Choosing N-representability conditions beyond P, Q and G: 6 electrons in 6 orbitals of Co(CN)₂(CH₃)₂⁻ with its C4–N5 bond stretched to 1.55 Å

Co(CN)₂(CH₃)₂⁻, tetrahedral at the metal, with its C4–N5 bond stretched from 1.17 to 1.55 Å. Bond lengths in Å: Co–C4 1.87; Co–C6, Co–C10 2.01. We keep 6 electrons in 6 localized RHF/6-31G orbitals, and freeze the other 66. Filled in the mean field: 1 = σ(Co–C4), 2 = π(C4–N5), 3 = σ(C4–N5). Empty: 4 = σ*(C4–N5), 5 = πz*(C4–N5), 6 = σ*(C6–Co–C10).

H = Σ h_pq E_pq + ½ Σ (pq|rs)(E_pq E_rs − δ_qr E_ps), where E_pq = a_p†a_q + b_p†b_q, and a and b annihilate up and down electrons. Our bounds are for this finite model, defined by these rounded integrals, with h_pq = h_qp, (pq|rs) = (qp|rs) = (rs|pq) and all others zero. Repulsion integrals under 3 were replaced by their mean field. All energies are in millihartree.
h11 = −2688, h22 = −2275, h33 = −2965, h44 = −2192, h55 = −2344, h66 = −788, h12 = −1, h13 = −157, h14 = −52, h16 = −160, h23 = 6, h24 = −4, h26 = −19, h34 = −160, h36 = 14, h46 = 50
(11|11) = 628, (11|22) = 377, (11|33) = 388, (11|44) = 404, (11|55) = 465, (11|66) = 281, (22|22) = 431, (22|33) = 475, (22|44) = 477, (22|55) = 415, (22|66) = 190, (33|33) = 672, (33|44) = 640, (33|55) = 484, (33|66) = 189, (44|44) = 654, (44|55) = 499, (44|66) = 190, (55|55) = 505, (55|66) = 216, (66|66) = 300
(12|12) = 40, (13|13) = 18, (14|14) = 28, (15|15) = 65, (16|16) = 14, (23|23) = 43, (24|24) = 24, (25|25) = 14, (26|26) = 3, (34|34) = 176, (35|35) = 22, (45|45) = 34, (56|56) = 5
(11|12) = 6, (11|13) = −24, (11|14) = −47, (11|16) = 55, (11|23) = −4, (11|34) = 112, (11|36) = −7, (11|46) = −11, (22|12) = −3, (22|13) = 19, (22|14) = 20, (22|16) = 25, (22|26) = 5, (22|34) = −8, (22|46) = −12, (33|12) = −3, (33|13) = 35, (33|14) = 42, (33|16) = 28, (33|23) = 3, (33|26) = 7, (33|34) = −22, (33|46) = −18, (44|12) = −3, (44|13) = 27, (44|14) = 34, (44|16) = 32, (44|23) = 3, (44|26) = 7, (44|34) = −39, (44|46) = −20, (55|13) = 18, (55|14) = 14, (55|16) = 39, (55|26) = 4, (55|34) = 41, (55|46) = −13, (66|12) = 3, (66|13) = −17, (66|14) = −18, (66|16) = 5, (66|26) = −4, (66|34) = 31, (66|46) = 6
(12|23) = 19, (12|24) = 13, (12|34) = 3, (13|14) = 21, (13|34) = 11, (14|16) = −5, (14|34) = −3, (15|35) = 19, (15|45) = 23, (15|56) = 6, (16|34) = 16, (16|46) = −4, (23|24) = 4, (23|34) = −4, (34|36) = −6, (35|45) = 13

How cheaply can we bound the energy E of the lowest singlet to within 0.04? The variational 2-RDM (two-electron reduced density matrix) lower bound, or bootstrap, is a semidefinite program. Its unknowns are the one- and two-body moments (expectation values), and it minimizes ⟨H⟩ under conditions that the true state meets. The moments that it finds, the minimizer, need not be those of any state. They can be taken real, and averaged over spin rotations and the changes of orbitals' signs that leave H unchanged. We start with the sum rules ⟨N⟩ = 6, ⟨E_pq N⟩ = 6⟨E_pq⟩ and ⟨S²⟩ = 0, and with ⟨O†O⟩ ≥ 0 for every O that removes two electrons (the P condition), adds two (Q) or moves one (G). At each step we try further conditions, going on to larger ones, up to a limit, if none gains much. We shortlist them by their results, and from that list keep the cheapest that meets the target, or else the cheapest that gains at least half as much as the best.

For orbital 1, say, α1 = a1†a1, β1 = b1†b1, α1′ = 1 − α1, n1 = E11, m1 = 2 − n1, S1 is its spin, and s1 and d1 project on single and double occupation. A configuration lists the number of electrons in each orbital. The upper bound comes from a trial state, here the lowest singlet eigenvector, at −9392.165. Its main configurations, with their weights rounded down, are 222000 98.3%, 220200 1.1%, 022020 0.28%, 202020 0.10%, 121020 0.03%, 202200 0.03%. Numbers are computed in floating point unless they are called proved. Proved bounds are rounded outwards. Unproved energies and gains can be off by 1 in their last digit, as we round them so that they add up. Working uses the printed numbers, an expectation value given without working uses the unrounded moments, and a 0 may be a small number rounded.

Step 1. P, Q and G give −9393.347, which leaves a gap of 1.182. We show a few of the moments, rounded, in units of 10⁻⁴. We mostly pick ones that differ a lot from the trial state's, or that a test below depends on.
moment | meaning | trial state | minimizer
m1m3 | holes in σ(Co–C4) times holes in σ(C4–N5) | 10 | 76
m1n4 | holes in σ(Co–C4) times electrons in σ*(C4–N5) | 14 | 63
m3n4 | holes in σ(C4–N5) times electrons in σ*(C4–N5) | 463 | 491
m3n5 | holes in σ(C4–N5) times electrons in πz*(C4–N5) | 15 | 103
n4n5 | electrons in σ*(C4–N5) times electrons in πz*(C4–N5) | 3 | 84
E51² | a pair from σ(Co–C4) to πz*(C4–N5) | −1064 | −1134
E53² | a pair from σ(C4–N5) to πz*(C4–N5) | −216 | −494
Against the trial state, the minimizer changes the terms of H that move no electrons by +1.70. Among the others, it saves most on moving a pair from σ(C4–N5) to πz*(C4–N5) (−0.61), then a pair from σ(Co–C4) to πz*(C4–N5) (−0.45), then a pair from σ(C4–N5) to σ*(C4–N5) (−0.40).
With K = n4 + n5 + n6 electrons excited, ⟨K(K − 1)⟩/⟨K⟩ would be 1 for double excitations alone. It is 1.01 in the trial state and 1.57 in the minimizer, whose excitations come in larger bunches.

To find the numbered tests, we scan thousands of simple inequalities at the minimizer, and pick a few that it breaks, favouring short ones with a large estimated gain.

Erdahl's T2 condition is ⟨O†O + OO†⟩ ≥ 0 for any sum O of products of a creator followed by two annihilators. The three-body terms cancel.
(1) This tests the amplitude for moving a pair from σ(Co–C4) to σ(C4–N5) with the T2 operators u = b1†a3a4, v = b1†a1a3 and w = b3†a1a4, writing (u,v) for ⟨u†v + vu†⟩.
(u,u) = ⟨β1′α3α4 + β1α3′α4′⟩ = ⟨α3′ − β1′α3′ + β1′α4 − α3′α4⟩ = 124 − 19 + 15 − 123 = −3, which is already impossible
(v,v) = ⟨α1β1′α3 + α1′β1α3′⟩ = ⟨β1′ − α1′β1′ + α1′α3′ − β1′α3′⟩ = 43 − 37 + 19 − 19 = 6
(w,w) = ⟨α1β3′α4 + α1′β3α4′⟩ = ⟨α1′ − α1′β3′ − α1′α4 + β3′α4⟩ = 43 − 19 − 16 + 123 = 131
(u,v) = ⟨−a4†a1β1′ + a4†a1α3′⟩ = −(−4) + 2 = 6
(u,w) = ⟨−a3†b3†b1a1⟩ = −29
(v,w) = ⟨−a4†b1†b3a3⟩ = −3
For O = 6u − 2v + w, (O,O) = 36(−3) + 4(6) + 131 − 24(6) + 12(−29) − 4(−3) = −433, which is impossible. The trial state gives 26.5.

(2) X = α1′ + β4 − β3′ takes integer values, so X(X − 1) ≥ 0.
⟨½X(X − 1)⟩ = ⟨β3′ − α1′β3′ + α1′β4 − β3′β4⟩ = 124 − 19 + 15 − 123 = −3, which is impossible. The trial state gives 2.7. Mixing in 3/5.7 ≈ 53% of the trial state would repair it, so alone it can close at most that much of the gap.

T1 is like T2, but for products of three annihilators. Braces limit O to some orbitals. Three sets in braces give the orbitals for each of O's three factors. Doublet or quartet limits O to that spin. The Brillouin conditions are ⟨[H, E_pq]⟩ = 0, which holds in any eigenstate.
A condition's cost is its number of Lagrange multipliers: one for an equation or inequality, and r(r + 1)/2 for each spin block with r rows, which makes 2034 for P, Q and G. Its least eigenvalue is that of its matrix at the current minimizer, in the moments' units, with a row for each distinct product of operators. Its gain is the rise in the bound when we add it and solve again.
To search for good orbitals for a type of condition, we estimate the gains of many choices, solve with up to three of the most promising, and list the best. Other candidates may just take the orbitals of a numbered test. In all we solve with 15 conditions, and list 9.
condition | cost | least eigenvalue | gain
(2) alone | 1 | – | 0.033
(1) alone | 1 | – | 0.266
(1) with any coefficients | 6 | −11 | 0.267
Brillouin conditions | 15 | – | 0.000
T1 on {3,4,5} | 37 | −9.1 | 0.128
T2 on {1,3} | 39 | −5.2 | 0.102
quartet T2 on {1,3,6}†{1,4}{3,4} | 45 | −13 | 0.520
quartet T2 on {1,3,4} | 45 | −15 | 0.621
(2) for every choice of orbitals | 60 | – | 0.033
Nothing comes from the Brillouin conditions, since P, Q and G are the same in any orbitals, so that no rotation of the minimizer can lower its energy. We keep quartet T2 on {1,3,4}, and the gap falls to 0.561.

Step 2. The unit is now 10⁻⁵.
moment | meaning | trial state | minimizer
d4 | σ*(C4–N5) doubly occupied | 1209 | 1236
m2m3 | holes in π(C4–N5) times holes in σ(C4–N5) | 8 | 433
n4n5 | electrons in σ*(C4–N5) times electrons in πz*(C4–N5) | 28 | 642
S4·S6 | spin correlation of σ*(C4–N5) and σ*(C6–Co–C10) | −4 | −18
E61E43 | electrons from σ(Co–C4) to σ*(C6–Co–C10) and from σ(C4–N5) to σ*(C4–N5) | −3163 | −4236
⟨K(K − 1)⟩/⟨K⟩ is 1.47, against 1.01 in the trial state.

(3) W = 2 S4·S6 + S3·S4 vanishes unless σ*(C4–N5) has an unpaired electron. If only orbital 6 has one too, W ≥ −3/2, and if only 3 has, W ≥ −¾. If both have, W is ¾ in the quartet and −¾ ± ½√3 in the doublets. So, rounding down, W ≥ −(13/8) s4.
⟨(13/8) s4 + 2 S4·S6 + S3·S4⟩ = (13/8)(16) + 2(−18) + (−8) = −18, which is impossible. The trial state gives 26.8. So alone it can close at most 18/44.8 ≈ 40% of the gap.

(4) This tests the amplitude for moving a pair from σ(Co–C4) to π(C4–N5) with the T2 operators u = b2†a1a3, v = b1†a2a3 and w = b3†a1a2.
(u,u) = ⟨α1β2′α3 + α1′β2α3′⟩ = ⟨β2′ − α1′β2′ + α1′α3′ − β2′α3′⟩ = 205 − 77 + 40 − 112 = 56
(v,v) = ⟨β1′α2α3 + β1α2′α3′⟩ = ⟨β1′ − β1′α2′ − β1′α3′ + α2′α3′⟩ = 372 − 77 − 57 + 104 = 342
(w,w) = ⟨α1α2β3′ + α1′α2′β3⟩ = ⟨β3′ + α1′α2′ − α1′β3′ − α2′β3′⟩ = 1227 + 74 − 57 − 112 = 1132
(u,v) = ⟨−a2†b2†b1a1⟩ = −190
(u,w) = ⟨−a3†b3†b2a2⟩ = −294
(v,w) = ⟨a3†b3†b1a1⟩ = 209
For O = 5u + 2v + w, (O,O) = 25(56) + 4(342) + 1132 + 20(−190) + 10(−294) + 4(209) = −2004, which is impossible. The trial state gives 682.

We can ask that a few orbitals have a positive reduced density matrix, with only the electron numbers and spins that the other orbitals can complete. Its higher moments are new unknowns, shared with any other condition on those orbitals. A density matrix has a row for each allowed state. Higher moments are chosen to make the least eigenvalue as large as possible, even where kept conditions share them.
We solve with 30 conditions, and list 12. From a long list like this one we also drop some at random, but never the best of all.
condition | cost | least eigenvalue | gain
(3) alone | 1 | – | 0.005
quartet T2 on {4,6} | 3 | −4.4 | 0.002
Brillouin conditions | 15 | – | 0.004
T1 on {2,3,4} | 37 | −58 | 0.058
quartet T2 on {1,3,6}†{1,4}{3,4} | 45 | −5.4 | 0.008
density matrix of {1,2,3} | 105 | −7.2 | 0.060
(4) for every choice of orbitals | 120 | – | 0.020
(3) for every choice of orbitals | 120 | – | 0.005
T1 on {1,2,3,4} | 220 | −76 | 0.136
density matrices of all pairs | 225 | −3.3 | 0.012
T2 on {1,4,5}†{3,5}{4,5} | 276 | −79 | 0.058
T1 on {2,3}{4,6}{1,2,3,4} | 289 | −77 | 0.146
The last addition has cut the gain of quartet T2 on {1,3,6}†{1,4}{3,4} from 0.520 to 0.008. We keep T1 on {1,2,3,4}, and the gap falls to 0.425.

Step 3.
moment | meaning | trial state | minimizer
d5 | πz*(C4–N5) doubly occupied | 450 | 487
m1m2 | holes in σ(Co–C4) times holes in π(C4–N5) | 2 | 194
m3n5 | holes in σ(C4–N5) times electrons in πz*(C4–N5) | 151 | 494
n4n5 | electrons in σ*(C4–N5) times electrons in πz*(C4–N5) | 28 | 389
E61E43 | electrons from σ(Co–C4) to σ*(C6–Co–C10) and from σ(C4–N5) to σ*(C4–N5) | −3163 | −4047
⟨K(K − 1)⟩/⟨K⟩ is 1.33, against 1.01 in the trial state.

(5) The spin of σ*(C4–N5) can couple to πz*(C4–N5) only while that holds one electron, and S4·S5 is −¾ in a singlet and ¼ in a triplet. So S4·S5 ≤ ¼ s5.
⟨¼ s5 − S4·S5⟩ = ¼(5) − 8 = −6.75, which is impossible. The trial state gives 0.

(6) This tests the amplitude for moving a pair from σ(Co–C4) to π(C4–N5) with the T2 operators u = b1†a2a4, v = b1†a1a2, w = b2†a1a4 and x = b4†a2a4.
(u,u) = ⟨β1′α2α4 + β1α2′α4′⟩ = ⟨α2′ − β1′α2′ + β1′α4 − α2′α4⟩ = 105
(v,v) = ⟨α1β1′α2 + α1′β1α2′⟩ = ⟨β1′ − α1′β1′ + α1′α2′ − β1′α2′⟩ = 32
(w,w) = ⟨α1β2′α4 + α1′β2α4′⟩ = ⟨α1′ − α1′β2′ − α1′α4 + β2′α4⟩ = 366
(x,x) = ⟨α2α4β4′ + α2′α4′β4⟩ = ⟨α4 − α2′α4 + α2′β4 − α4β4⟩ = 27
(u,v) = ⟨−a4†a1β1′ + a4†a1α2′⟩ = 34
(u,w) = ⟨−a2†b2†b1a1⟩ = −209
(u,x) = ⟨b4†b1α2′ − b4†b1α4⟩ = 23
(v,w) = ⟨−a4†b1†b2a2⟩ = 14
(v,x) = ⟨a1†b4†b1a4⟩ = 1
(w,x) = ⟨−a1†b4†b2a2⟩ = 14
For O = 3u − 2v + 2w − x, (O,O) = 9(105) + 4(32) + 4(366) + 27 − 12(34) + 12(−209) − 6(23) − 8(14) + 4(1) − 4(14) = −654, which is impossible. The trial state gives 391.

T2′ extends T2 by letting each of its two squares add its own single annihilators, on any of the same orbitals, to O.
We solve with 20 conditions, and list 10.
condition | cost | least eigenvalue | gain
(5) alone | 1 | – | 0.003
Brillouin conditions | 15 | – | 0.003
(5) for every choice of orbitals | 30 | – | 0.004
T2 on {4,5} | 39 | −8.2 | 0.003
T2′ on {4,5} | 81 | −10 | 0.003
(6) for every choice of orbitals | 120 | – | 0.012
T1 on {1,3,5,6} | 220 | −14 | 0.019
T2 on {1,2,4}†{1,2}{1,4} | 276 | −40 | 0.013
quartet T2 on {1,3,4,6} | 300 | −28 | 0.189
quartet T2 on {1,2,4,6}†{1,3,4}{2,3,4} | 300 | −60 | 0.054
We keep quartet T2 on {1,3,4,6}, and the gap falls to 0.236.

Step 4.
moment | meaning | trial state | minimizer
d5 | πz*(C4–N5) doubly occupied | 450 | 492
m1m2 | holes in σ(Co–C4) times holes in π(C4–N5) | 2 | 146
m2n4 | holes in π(C4–N5) times electrons in σ*(C4–N5) | 158 | 431
n4n5 | electrons in σ*(C4–N5) times electrons in πz*(C4–N5) | 28 | 321
E51² | a pair from σ(Co–C4) to πz*(C4–N5) | −10645 | −10849
Against the trial state, the minimizer changes the terms of H that move no electrons by +0.493. Among the others, it saves most on moving a pair from σ(Co–C4) to πz*(C4–N5) (−0.133), then an electron from σ(C4–N5) to σ*(C4–N5) (−0.102), then two electrons from σ(Co–C4) and σ*(C4–N5) to πz*(C4–N5) (−0.092).
⟨K(K − 1)⟩/⟨K⟩ is 1.22, against 1.01 in the trial state.

(7) This tests the amplitude for moving a pair from σ(Co–C4) to π(C4–N5) with the T2 operators u = b1†a2a4, v = b2†a1a4 and w = b1†a1a2.
(u,u) = ⟨β1′α2α4 + β1α2′α4′⟩ = ⟨α2′ − β1′α2′ + β1′α4 − α2′α4⟩ = 186 − 37 + 48 − 109 = 88
(v,v) = ⟨α1β2′α4 + α1′β2α4′⟩ = ⟨α1′ − α1′β2′ − α1′α4 + β2′α4⟩ = 366 − 37 − 47 + 106 = 388
(w,w) = ⟨α1β1′α2 + α1′β1α2′⟩ = ⟨β1′ − α1′β1′ + α1′α2′ − β1′α2′⟩ = 366 − 321 + 36 − 37 = 44
(u,v) = ⟨−a2†b2†b1a1⟩ = −214
(u,w) = ⟨−a4†a1β1′ + a4†a1α2′⟩ = −(−13) + (−1) = 12
(v,w) = ⟨−a4†b1†b2a2⟩ = 28
For O = 3u + 2v − w, (O,O) = 9(88) + 4(388) + 44 + 12(−214) − 6(12) − 4(28) = −364, which is impossible. The trial state gives 321. So alone it can close at most 364/685 ≈ 53% of the gap.

(8) X = α3′ + β5 − α5 takes integer values, so X(X − 1) ≥ 0.
⟨½X(X − 1)⟩ = ⟨α5 − α3′α5 + α3′β5 − α5β5⟩ = 493 − 95 + 92 − 492 = −2, which is impossible. The trial state gives 0.

We solve with 21 conditions, and list 11.
condition | cost | least eigenvalue | gain
(7) alone | 1 | – | 0.011
(8) alone | 1 | – | 0.001
Brillouin conditions | 15 | – | 0.001
T2 on {3,5} | 39 | −2.3 | 0.001
quartet T2 on {1,2}†{1,3,4}{2,3,4} | 78 | −41 | 0.021
T2′ on {3,5} | 81 | −2.3 | 0.001
T1 on {1,2,4,5} | 220 | −17 | 0.007
quartet T2 on {1,2,3,4} | 300 | −48 | 0.029
quartet T2 on {1,2,4,6}†{1,3,4}{2,3,4} | 300 | −52 | 0.029
T1 on {1,2,3}{1,2,4,5}{2,3,4,5} | 796 | −63 | 0.084
T2′ on {1,2}†{1,2,4}{1,2,3,4} | 819 | −72 | 0.028
We keep T1 on {1,2,3}{1,2,4,5}{2,3,4,5}, and the gap falls to 0.152.

Step 5. The unit is now 10⁻⁶.
moment | meaning | trial state | minimizer
d5 | πz*(C4–N5) doubly occupied | 4500 | 4742
m1m2 | holes in σ(Co–C4) times holes in π(C4–N5) | 16 | 416
m2n6 | holes in π(C4–N5) times electrons in σ*(C6–Co–C10) | 17 | 400
E51² | a pair from σ(Co–C4) to πz*(C4–N5) | −106449 | −108157
E41n5 | an electron from σ(Co–C4) to σ*(C4–N5), times electrons in πz*(C4–N5) | −64 | −409

(9) This tests the amplitude for moving an electron from σ(Co–C4) to σ*(C4–N5) with the T2 operators u = b5†b1a5 and v = b5†b4a5.
(u,u) = ⟨β1α5β5′ + β1′α5′β5⟩ = ⟨α5 − β1′α5 + β1′β5 − α5β5⟩ = 4747 − 3286 + 3279 − 4742 = −2, which is already impossible
(v,v) = ⟨β4α5β5′ + β4′α5′β5⟩ = ⟨β5 + β4α5 − β4β5 − α5β5⟩ = 4747 + 150 − 164 − 4742 = −9, which is already impossible
(u,v) = ⟨b4†b1α5 − b4†b1β5⟩ = −108 − (−96) = −12
For O = u + v, (O,O) = −2 + (−9) + 2(−12) = −35, which is impossible. The trial state gives 0.

We solve with 35 conditions, and list 12.
condition | cost | least eigenvalue | gain
(9) with any coefficients | 3 | −19 | 0.000
T2 on {5}†{5}{1,4} | 13 | −42 | 0.001
T2′ on {3,5} | 81 | −14 | 0.000
quartet T2 on {1,2,4,6}†{1,3,4}{2,3,4} | 300 | −51 | 0.000
T2′ on {1,4,5} | 606 | −47 | 0.001
quartet T2 on {1,3,4,5}†{1,4,5,6}{3,4,5,6} | 820 | −113 | 0.019
density matrix of {1,3,4,5} | 860 | −10 | 0.052
T1 on {1,3,4,5,6} | 875 | −76 | 0.006
all of T1 | 2695 | −96 | 0.034
T2′ on {1,3,4,5} | 2928 | −180 | 0.027
T2 on {1,3,4,5,6} | 9150 | −224 | 0.051
T2 on {1,2,3,4,5,6}†{1,2,4,5}{1,2,3,4,5} | 12270 | −230 | 0.061
We keep the density matrix of {1,3,4,5}, and the gap falls to 0.100.

Step 6. The unit is now 10⁻⁵.
moment | meaning | trial state | minimizer
m1m2 | holes in σ(Co–C4) times holes in π(C4–N5) | 2 | 44
m2n6 | holes in π(C4–N5) times electrons in σ*(C6–Co–C10) | 2 | 41
n5n6 | electrons in πz*(C4–N5) times electrons in σ*(C6–Co–C10) | 0 | 36
E43 | an electron from σ(C4–N5) to σ*(C4–N5) | −378 | −373
E51² | a pair from σ(Co–C4) to πz*(C4–N5) | −10645 | −10760

condition | cost | least eigenvalue | gain
density matrices of all pairs | 225 | −0.21 | 0.000
quartet T2 on {1,2,3,6}†{1,3,4,5,6}{2,3,4,5,6} | 1830 | −12 | 0.022
all of T1 | 2695 | −11 | 0.023
T2′ on {1,2,3,4,6} | 10455 | −25 | 0.063
We keep T2′ on {1,2,3,4,6}, and the gap falls to 0.037.

These six additions cost 12676, and meet the target. Leaving out each addition in turn would lose 0.000, 0.000, 0.000, 0.000, 0.053 and 0.063. So T1 on {1,2,3}{1,2,4,5}{2,3,4,5}, the costliest that the target can spare, could now be dropped, which would save 796 and leave a gap of 0.037. For comparison, P, Q and G would leave 0.361 with all of T1 at a cost of 2695, or 0.005 with all of T2′ at a cost of 30201.

For the conditions that we kept, the Lagrange multipliers write H as a constant plus terms with nonnegative expectation values (a sum-of-squares certificate, too long to print). Rounding them and the trial state, checking in exact arithmetic and rounding the result outwards proves −9392.203 ≤ E ≤ −9392.164.
Evaluating the certificate in the trial state shows where the remaining gap is, rounded so as to add up: 0.005 in P, 0.007 in Q, 0.005 in the density matrix of {1,3,4,5} and 0.020 in T2′ on {1,2,3,4,6}. The other conditions have under 0.001 each.